21 spin-polarized electrons in a two-dimensional parabolic dot

N = 21 spin-polarized electrons have H = Σ½(pᵢ² + rᵢ²) + ΣV(rᵢⱼ) on ℝ², in oscillator units, with V = 10/r for each of 210 pair distances r. The ratio of the oscillator length to the effective Bohr radius is thus 10. E is the ground-state energy.

Bounds are rounded outwards (lower ones down, upper ones up). Gaps come from the printed numbers.

Filling shells gives 1 × 1 + 2 × 2 + 3 × 3 + 4 × 4 + 5 × 5 + 6 × 6 = 91 for V = 0, of which 90 is internal. Keeping fractions x of the internal kinetic energy and y of the trap leaves 90√(xy).

Tangent: convexity in r² gives 1/r ≥ 3/(2 × 6.05) − r²/(2 × 6.05³). Over 210 pairs that uses 21 × 10/6.05³ = 0.94832 of the trap, so E ≥ 1 + 90√0.05168 + 3150/6.05, at least 542.12.

Pairs: give them 0.7 of the kinetic energy and 0.98 of the trap, as 1.4p²/21 + 0.98r²/42 + 10/r each. Its levels are certified to be at least 2.5767 in odd states. So E ≥ 1 + 90√(0.3 × 0.02) + 210 × 2.5767 ≥ 549.07. Giving them everything, as Hall and Post do, yields 548.80.

Onsager: centre a countercharge 21 on the centre of mass, ρ = 0, with surface density ∝ √(8.05² − ρ²). In the plane its potential is at least 15.75π(1 − ρ²/129.605)/8.05, and its self-energy is 132.3π/8.05. Spreading each electron on a sphere of radius 8.05/√63 costs at most √63/8.05. As field energy is positive, ΣV + 0.94851 × ½Σρᵢ² ≥ 10 × (77.447 − 20.706) up to rounding, so E ≥ 1 + 90√0.05149 + 567.410, at least 588.83.

From above, take the closed-shell determinant at internal frequency Ω. By relative quanta q, with 1/r in units of √(πΩ/2):
q | pairs | ⟨1/r⟩ | product
1 | 8337/128 | 1/2 | 32.5664
3 | 2121/32 | 3/8 | 24.8555
5 | 3003/64 | 5/16 | 14.6631
7 | 777/32 | 35/128 | 6.6394
9 | 945/128 | 63/256 | 1.8169
The sum is 80.5413, so the energy is 1 + 45(Ω + 1/Ω) + 1009.4355√Ω, and Ω = 0.19 gives E ≤ 686.40.

Relative to the shift 686.40 − 91, the gaps are 24% for the tangent, 23% for pairs and 16% for Onsager, so 588.83 ≤ E ≤ 686.40.

For other N:
N | free | tangent point | tangent bound | radius | Onsager | Ω | upper
10 | 30 | 4.75 | 150.60 | 6.35 | 145.56 | 0.23 | 184.08
20 | 85 | 5.95 | 498.87 | 7.95 | 538.37 | 0.2 | 630.64
22 | 98 | 6.15 | 586.99 | 8.15 | 641.24 | 0.19 | 745.02
42 | 258 | 7.6 | 1753.77 | 10.1 | 2054.40 | 0.17 | 2282.35